Confining the equilibrium size of ¹Ag in two electrons on four charges 3/4 (R × 2R rectangle)

Two electrons move in the continuum around fixed point charges: X(1), X(2), X(3) and X(4) go round a rectangle, whose side X(1)–X(2) is R and whose side X(2)–X(3) is 2R. In atomic units Ĥ = h₁ + h₂ + 1/r₁₂ + C/R, with h = −∇²/2 − (3/4)/r_X(1) − (3/4)/r_X(2) − (3/4)/r_X(3) − (3/4)/r_X(4). Here C/R is the centres' exact repulsion, so C is 2·(9/16)/1 + 2·(9/16)/2 + 2·(9/16)/2.236 ≈ 2.191. The point group is D2h, with X(1) at (−1.00, −0.50, 0)R, X(2) at (−1.00, 0.50, 0)R, X(3) at (1.00, 0.50, 0)R and X(4) at (1.00, −0.50, 0)R. E(R) is the lowest level in ¹Ag (totally symmetric). Where is its minimum, with the shape held fixed?

Bounds are rounded outwards (lower ones down, upper ones up), C is rounded down in the bound for small R, and each chord's constant term comes from its rounded slope. Gaps and percentages come from the printed numbers, and the gaps are rounded up.

At each size, h is replaced by certified lower bounds on its levels, and 1/r₁₂ by the smaller (Q r₁₂ Q)⁻¹ on a set Q of orbital pairs. That is Bazley's lower bound on E, and it also gives a ρ below the next level. A normalized ψ of K correlated Gaussians gives the upper bound λ, with residual r = (Ĥ − λ)ψ. For a shift c that makes Ĥ + c positive, (Ĥ − E)(Ĥ − ρ)/(Ĥ + c) ≥ 0. This weighted form of Temple's inequality puts E within the gap μ(ρ + c)/(ρ − λ) of λ, for a certified μ ≥ ⟨r|(Ĥ + c)⁻¹|r⟩, rounded up far enough to cover the rounding of λ. An uncertified scan with a small basis locates the well and guides the choice of sizes. At R = 1.68, where ρ = −0.448 and c = 2.207:

K | λ | weighted gap
8 | −0.8160 | 0.00567·1.759/0.3680 ≤ 0.0272
16 | −0.81815 | 0.00118·1.759/0.37015 ≤ 0.00561
32 | −0.818535 | 0.000167·1.759/0.370535 ≤ 0.000793
64 | −0.8185878 | 1.87×10⁻⁵·1.759/0.3705878 ≤ 0.0000888
128 | −0.81859379 | 1.93×10⁻⁶·1.759/0.37059379 ≤ 0.00000917
256 | −0.81859437 | 2.74×10⁻⁷·1.759/0.37059437 ≤ 0.00000131

The well's lowest upper bound is U = −0.81859437, at R = 1.68. Other sizes, each with its own c, can do with fewer Gaussians where they lie well above that:

R | Bazley | ρ | K | λ | weighted gap | best lower bound L | seconds
0.4 | 0.7696 | 2.162 | 8 | 0.8195 | 0.00413·5.886/1.3425 ≤ 0.0182 | 0.8013 | 5.6
0.95 | −0.7126 | 0.123 | 16 | −0.69215 | 0.000882·3.118/0.81515 ≤ 0.00338 | −0.69553 | 6.0
1.4 | −0.8206 | −0.312 | 32 | −0.809539 | 0.000170·2.014/0.497539 ≤ 0.000689 | −0.810228 | 7.2
1.58 | −0.8258 | −0.409 | 64 | −0.8176818 | 1.69×10⁻⁵·1.835/0.4086818 ≤ 0.0000759 | −0.8177577 | 17
1.643 | −0.8256 | −0.434 | 128 | −0.81848041 | 1.90×10⁻⁶·1.783/0.38448041 ≤ 0.00000882 | −0.81848923 | 38
1.666 | −0.8255 | −0.443 | 256 | −0.81857926 | 2.52×10⁻⁷·1.773/0.37557926 ≤ 0.00000119 | −0.81858045 | 130
1.674 | −0.8254 | −0.446 | 256 | −0.81859190 | 2.41×10⁻⁷·1.756/0.37259190 ≤ 0.00000114 | −0.81859304 | 150
1.68 | −0.8254 | −0.448 | 256 | −0.81859437 | 2.74×10⁻⁷·1.759/0.37059437 ≤ 0.00000131 | −0.81859568 | 130
1.685 | −0.8254 | −0.449 | 256 | −0.81859196 | 2.35×10⁻⁷·1.741/0.36959196 ≤ 0.00000111 | −0.81859307 | 130
1.693 | −0.8252 | −0.452 | 256 | −0.81857978 | 2.22×10⁻⁷·1.745/0.36657978 ≤ 0.00000106 | −0.81858084 | 140
1.715 | −0.8249 | −0.459 | 128 | −0.81849500 | 1.84×10⁻⁶·1.734/0.35949500 ≤ 0.00000888 | −0.81850388 | 44
1.78 | −0.8236 | −0.478 | 64 | −0.8178487 | 1.74×10⁻⁵·1.682/0.3398487 ≤ 0.0000862 | −0.8179349 | 18
1.95 | −0.8181 | −0.514 | 64 | −0.8140513 | 1.77×10⁻⁵·1.613/0.3000513 ≤ 0.0000952 | −0.8141465 | 18
2.5 | −0.7931 | −0.558 | 16 | −0.79101 | 0.000897·1.496/0.23301 ≤ 0.00576 | −0.7931 | 8.3
4.5 | −0.6951 | −0.535 | 8 | −0.6929 | 0.00257·1.589/0.1579 ≤ 0.0259 | −0.6951 | 19
9.5 | −0.5995 | −0.590 | 8 | −0.5943 | 0.00343·1.75/0.0043 ≤ 1.3960 | −0.5995 | 19
20 | −0.5770 | −0.575 | 8 | −0.5739 | no bound | −0.5770 | 18

Scaling lengths by R turns R²Ĥ into a kinetic energy plus R times a fixed potential, so R²E is concave and lies above its chords. Between sizes a and b, R²(E − U) is therefore at least its own chord less |U|(R − a)(b − R). Give each size with L > U the reach w = R√((L − U)/|U|), rounded down. By Cauchy–Schwarz, E stays above U between two sizes whose reaches add up to more than the step between them:

R | L − U | w | w + next w, against the step
0.4 | 1.61989437 | 0.562 | 0.93 > 0.55
0.95 | 0.12306437 | 0.368 | 0.509 > 0.45
1.4 | 0.00836637 | 0.141 | 0.1915 > 0.18
1.58 | 0.00083667 | 0.0505 | 0.0691 > 0.063
1.643 | 0.00010514 | 0.0186 | 0.02547 > 0.023
1.666 | 0.00001392 | 0.00687 | 0.009 > 0.008
1.674 | 0.00000133 | 0.00213 | —
1.68 | −0.00000131 | no reach | —
1.685 | 0.00000130 | 0.00212 | 0.009 > 0.008
1.693 | 0.00001353 | 0.00688 | 0.02488 > 0.022
1.715 | 0.00009049 | 0.018 | 0.0685 > 0.065
1.78 | 0.00065947 | 0.0505 | 0.1935 > 0.17
1.95 | 0.00444787 | 0.143 | 0.584 > 0.55
2.5 | 0.02549437 | 0.441 | 2.181 > 2
4.5 | 0.12349437 | 1.74 | 6.65 > 5
9.5 | 0.21909437 | 4.91 | 15.71 > 10.5
20 | 0.24159437 | 10.8 | —

For small R, uniting the centres and dropping the electrons' repulsion (1s², charge 3) gives E ≥ −9 + 2.1906/R, which is at least 1.95 up to R = 0.2. Its reach there is 0.367, and 0.929 > 0.2 joins it to R = 0.4. For large R, the lowest level of h is above −0.3544 at R = 20 and never falls on stretching (Lieb and Simon), so from there on E ≥ −0.7088 > U. Over all R, then, E is lowest between R = 1.674 and 1.685 (±0.33%). The chords there, rounded down to R²E ≥ 2.30422445 − 2.74680292R and 2.31479076 − 2.75309239R, keep E above −0.8185972 and −0.8185965, so that minimum is in [−0.8185972, −0.81859437]. The minimum is between 0.25609437 and 0.2560972 below separated centres with one 1s electron on a charge 3/4 and one 1s electron on another charge 3/4 (−9/32 − 9/32 = −0.5625), a depth known to ±0.00055%. Other ways of breaking up, or of changing shape, may lie lower. Bazley's bounds alone first exceed U at R = 0.95 and 1.95, going outwards.